Proving Temple's hypothesis for ¹A₁, ³A₁ and ³B₂ in BH₃⁶⁺ (T shape, R = 1.25 bohr)

Two electrons move in the continuum around fixed nuclei: H(1), H(2) and H(3) are each a distance R from B, with H(1) and H(2) opposite and H(3) at right angles to them, where R = 1.25. In atomic units Ĥ = h₁ + h₂ + 1/r₁₂, with h = −∇²/2 − 5/r_B − 1/r_H(1) − 1/r_H(2) − 1/r_H(3). Energies omit the nuclear repulsion, 3·5/1.25 + 2·1/1.768 + 1/2.5 ≈ 13.531. The point group is C2v, with B at (0, 0, −0.16), H(1) at (0, 1.25, −0.16), H(2) at (0, −1.25, −0.16) and H(3) at (0, 0, 1.09). In each of the sectors ¹A₁ (totally symmetric), ³A₁ and ³B₂ (transforming like y), the levels are E₀ ≤ E₁ ≤ …, with each multiplet counted once. How much repulsion must a bound on E₁ keep for Temple's inequality to bound E₀?

Bounds are rounded outwards (lower ones and ρ down, upper ones up). Gaps and widths come from the printed numbers, and the gaps are rounded up.

For a normalized ψ of K symmetrized correlated Gaussians, λ = ⟨Ĥ⟩ is an upper bound and r = (Ĥ − λ)ψ is the residual. If λ < ρ ≤ E₁, then (Ĥ − E₀)(Ĥ − ρ) ≥ 0, which gives Temple's E₀ ≥ λ − ‖r‖²/(ρ − λ). Even with half its kinetic energy, h is certified to stay above −30. So with T the electrons' kinetic energy and any s > 0, Ĥ + c ≥ (T + s)/2 for c = 60 + s/2. Dividing the product by Ĥ + c discounts the residual's short wavelengths, and gives the weighted bound E₀ ≥ λ − μ(ρ + c)/(ρ − λ) for a certified μ ≥ 2⟨r|(T + s)⁻¹|r⟩. Both norms are rounded up far enough to cover the rounding of λ.

The states of h below −1.52 are counted by the eigenvalues above 1 of its Birman–Schwinger kernel. Expanding that in 2024 Sturmians, with a bound on the rest, shows that eigenvalue number 31 is at most 0.946, so there are only 30: 13×a₁ + 7×b₂ + 7×b₁ + 3×a₂. Gaussian orbitals |i⟩ approximate those, and 3×b₂ + 6×a₁ + 3×b₁ + a₂ more, marked °, allow for correlation. Bounds on their residuals prove h ≥ Σ eᵢ|i⟩⟨i| − 1.52(1 − P), where P projects on all 43. These are the main ones used below, with their radius about the centre of charge, their mean inverse distance from each kind of centre (which shows where they sit) and their e:

orbital | √⟨r²⟩ | ⟨1/r_B⟩ | ⟨1/r_H(1)⟩ | ⟨1/r_H(3)⟩ | e
1a₁ | 0.378 | 5.00 | 0.80 | 0.80 | −14.908
2a₁ | 1.02 | 1.31 | 0.73 | 1.34 | −5.787
1b₂ | 1.04 | 1.27 | 1.00 | 0.70 | −5.737
3a₁ | 1.2 | 1.31 | 0.84 | 0.59 | −5.204
4a₁ | 1.5 | 0.83 | 0.86 | 0.91 | −3.700
2b₂ | 1.6 | 0.74 | 0.66 | 0.73 | −3.247
5a₁ | 1.7 | 0.82 | 0.60 | 0.86 | −3.199
3b₂ | 1.9 | 0.81 | 0.74 | 0.51 | −3.046
6a₁ | 2.0 | 0.69 | 0.51 | 0.64 | −2.908
7a₁ | 2.3 | 0.69 | 0.50 | 0.38 | −2.656
4b₂ | 2.3 | 0.53 | 0.65 | 0.50 | −2.189
6b₂ | 3.1 | 0.45 | 0.40 | 0.44 | −1.866
13a₁ | 3.9 | 0.42 | 0.33 | 0.26 | −1.605
9b₂° | 1.6 | 1.37 | 0.73 | 0.75 | −0.398
16a₁° | 1.9 | 1.37 | 0.61 | 1.22 | −0.376
10b₂° | 1.5 | 2.32 | 0.77 | 0.69 | −0.095
18a₁° | 1.1 | 3.67 | 0.75 | 1.33 | 0.599
19a₁° | 0.86 | 3.87 | 0.98 | 0.87 | 3.055

Without repulsion a configuration has its bare energy, the sum of its e. A state with an electron outside P is only known to lie above −14.908 − 1.52 = −16.428, a ceiling on every bound from these orbitals. Bazley's projection restores part of the repulsion: by Cauchy–Schwarz, 1/r₁₂ is at least the operator that is (Q r₁₂ Q)⁻¹ on a set Q of configurations and 0 elsewhere, so that replacement lowers every level. A bound is set either by an eigenvalue of the matrix inside Q or by something left outside. Q starts from the lowest two configurations. Each later step adds the lowest one outside if that holds the bound down, and otherwise the one that gains most at that step. The first few give a certificate: with their bare energies D on a diagonal and a rounded matrix M ≥ Q r₁₂ Q, completing squares in D + M⁻¹ − x leaves as many negative ones as there are eigenvalues below x. That is done with the exact M⁻¹ and shown rounded, without terms under 0.0005, and rounding M and x can leave it a little below the table's row for the same configurations. The conclusions use each table's last row, and not these short certificates. Each table also shows how far below λ the two bounds on E₀ fall with that ρ, rounded up.

¹A₁ has 19·20/2 (a₁⊗a₁) + 10·11/2 (b₂⊗b₂) + 10·11/2 (b₁⊗b₁) + 4·5/2 (a₂⊗a₂) = 310 configurations. With K = 128 (32 s), λ = −26.8362832, ‖r‖² = 2.89, s = 20, c = 70 and μ = 2.45×10⁻⁶.

added to Q | its bare energy | ρ set by | ρ | ρ − λ | Temple gap | weighted gap
nothing |  | 1a₁ 2a₁ | −20.695 | 6.1412832 | 0.471 | 0.0000197
(1a₁)² | −14.908 − 14.908 = −29.816 | 1a₁ 2a₁ | −20.695 | 6.1412832 | 0.471 | 0.0000197
1a₁ 2a₁ | −14.908 − 5.787 = −20.695 | 1a₁ 3a₁ | −20.112 | 6.7242832 | 0.430 | 0.0000182
1a₁ 3a₁ | −14.908 − 5.204 = −20.112 | Q's matrix | −19.725 | 7.1112832 | 0.407 | 0.0000174
1a₁ 6a₁ | −14.908 − 2.908 = −17.816 | Q's matrix | −19.698 | 7.1382832 | 0.405 | 0.0000173
1a₁ 5a₁ | −14.908 − 3.199 = −18.107 | Q's matrix | −19.679 | 7.1572832 | 0.404 | 0.0000173
1a₁ 18a₁° | −14.908 + 0.599 = −14.309 | Q's matrix | −19.657 | 7.1792832 | 0.403 | 0.0000172
all 310 |  | Q's matrix | −19.553 | 7.2832832 | 0.397 | 0.0000170

Dropping the repulsion already gives ρ > λ. For the first three, with x = −19.726:

rows of M | rows of M⁻¹, to four decimals | diagonal of D + M⁻¹ − x
0.438  −0.092  −0.096 | 2.3661  0.1903  0.1961 | −7.7239
−0.092  1.054  0.087 | 0.1903  0.9705  −0.0616 | 0.0015
−0.096  0.087  1.074 | 0.1961  −0.0616  0.9536 | 0.5676

The quadratic form is about −7.724(v₁ − 0.025v₂ − 0.025v₃)² + 0.573(v₃ − 0.099v₂)² + 0.0005v₂². Outside Q nothing is below 1a₁ 4a₁ at −18.608, so E₁ ≥ −19.726, against the table's −19.725.

³A₁ has 19·18/2 (a₁⊗a₁) + 10·9/2 (b₂⊗b₂) + 10·9/2 (b₁⊗b₁) + 4·3/2 (a₂⊗a₂) = 267 configurations. With K = 256 (110 s), λ = −19.66416, ‖r‖² = 3.66, s = 20, c = 70 and μ = 1.86×10⁻⁵.

added to Q | its bare energy | ρ set by | ρ | ρ − λ | Temple gap | weighted gap
nothing |  | 1a₁ 3a₁ | −20.112 | −0.44784 | no bound | no bound
1a₁ 2a₁ | −14.908 − 5.787 = −20.695 | Q's matrix | −19.782 | −0.11784 | no bound | no bound
1a₁ 3a₁ | −14.908 − 5.204 = −20.112 | Q's matrix | −19.201 | 0.46316 | 7.91 | 0.00205
1a₁ 7a₁ | −14.908 − 2.656 = −17.564 | Q's matrix | −19.174 | 0.49016 | 7.47 | 0.00193
1a₁ 13a₁ | −14.908 − 1.605 = −16.513 | Q's matrix | −19.166 | 0.49816 | 7.35 | 0.00190
1a₁ 19a₁° | −14.908 + 3.055 = −11.853 | Q's matrix | −19.159 | 0.50516 | 7.25 | 0.00188
1a₁ 16a₁° | −14.908 − 0.376 = −15.284 | Q's matrix | −19.151 | 0.51316 | 7.14 | 0.00185
all 267 |  | Q's matrix | −19.095 | 0.56916 | 6.44 | 0.00167

In this order it takes two configurations to lift ρ above λ. For the first three, with x = −19.175:

rows of M | rows of M⁻¹, to four decimals | diagonal of D + M⁻¹ − x
1.095  −0.069  0.022 | 0.9168  0.0566  −0.0013 | −0.6032
−0.069  1.110  −0.305 | 0.0566  0.9409  0.1328 | 0.0039
0.022  −0.305  2.152 | −0.0013  0.1328  0.4835 | 2.0945

The quadratic form is about 2.095(v₃ − 0.001v₁ + 0.063v₂)² − 0.603(v₁ − 0.094v₂)² + 0.0008v₂². Outside Q nothing is below 1a₁ 4a₁ at −18.608, so E₁ ≥ −19.175, against the table's −19.174.

³B₂ has 19·10 (a₁⊗b₂) + 10·4 (b₁⊗a₂) = 230 configurations. With K = 256 (110 s), λ = −19.544805, ‖r‖² = 2.24, s = 20, c = 70 and μ = 4.44×10⁻⁶.

added to Q | its bare energy | ρ set by | ρ | ρ − λ | Temple gap | weighted gap
nothing |  | 1a₁ 2b₂ | −18.155 | 1.389805 | 1.62 | 0.000166
1a₁ 1b₂ | −14.908 − 5.737 = −20.645 | 1a₁ 2b₂ | −18.155 | 1.389805 | 1.62 | 0.000166
1a₁ 2b₂ | −14.908 − 3.247 = −18.155 | 1a₁ 3b₂ | −17.954 | 1.590805 | 1.41 | 0.000146
1a₁ 3b₂ | −14.908 − 3.046 = −17.954 | Q's matrix | −17.526 | 2.018805 | 1.11 | 0.000116
1a₁ 6b₂ | −14.908 − 1.866 = −16.774 | Q's matrix | −17.506 | 2.038805 | 1.10 | 0.000115
1a₁ 9b₂° | −14.908 − 0.398 = −15.306 | Q's matrix | −17.485 | 2.059805 | 1.09 | 0.000114
1a₁ 10b₂° | −14.908 − 0.095 = −15.003 | Q's matrix | −17.482 | 2.062805 | 1.09 | 0.000114
all 230 |  | Q's matrix | −17.471 | 2.073805 | 1.09 | 0.000113

Dropping the repulsion already gives ρ > λ. For the first three, with x = −17.526:

rows of M | rows of M⁻¹, to four decimals | diagonal of D + M⁻¹ − x
1.039  −0.089  −0.306 | 1.0172  0.0508  0.1712 | −2.1018
−0.089  1.599  0.054 | 0.0508  0.6286  −0.0102 | −0.0004
−0.306  0.054  1.802 | 0.1712  −0.0102  0.5843 | 0.1563

The quadratic form is about −2.102(v₁ − 0.024v₂ − 0.081v₃)² + 0.170(v₃ − 0.036v₂)² + 0.0006v₂². Outside Q nothing is below 1a₁ 4b₂ at −17.097, so E₁ ≥ −17.526.

Below, E₀ is enclosed by λ and the smallest gap. Separate Ritz calculations bound E₁ from above. The width of E₀'s enclosure is given relative to the ionization energy (the ion's ground energy, from a separate trial function, less this level's upper bound: −14.902 + 26.836 = 11.934 for ¹A₁, −14.902 + 19.664 = 4.762 for ³A₁, −14.902 + 19.544 = 4.642 for ³B₂).

sector | leading configurations of E₀ → E₁ (uncertified) | E₀ | width | E₁ | E₁ − E₀
¹A₁ | (1a₁)² (98%) → 1a₁ 2a₁ (96%) | [−26.8363002, −26.8362832] | 0.00014% | [−19.553, −19.498] | [7.283, 7.339]
³A₁ | 1a₁ 2a₁ (97%) → 1a₁ 3a₁ (96%) | [−19.66583, −19.66416] | 0.035% | [−19.095, −19.074] | [0.569, 0.592]
³B₂ | 1a₁ 1b₂ (98%) → 1a₁ 2b₂ (97%) | [−19.544918, −19.544805] | 0.0024% | [−17.471, −17.449] | [2.073, 2.096]

The second Ritz value of ψ's Gaussians, −19.369 in ¹A₁ and −17.404 in ³B₂, is above E₁ and would be a false ρ. The lowest triplet is ³A₁, as the same methods give ³B₂ ≥ −19.544918, ³B₁ ≥ −19.007 and ³A₂ ≥ −17.352.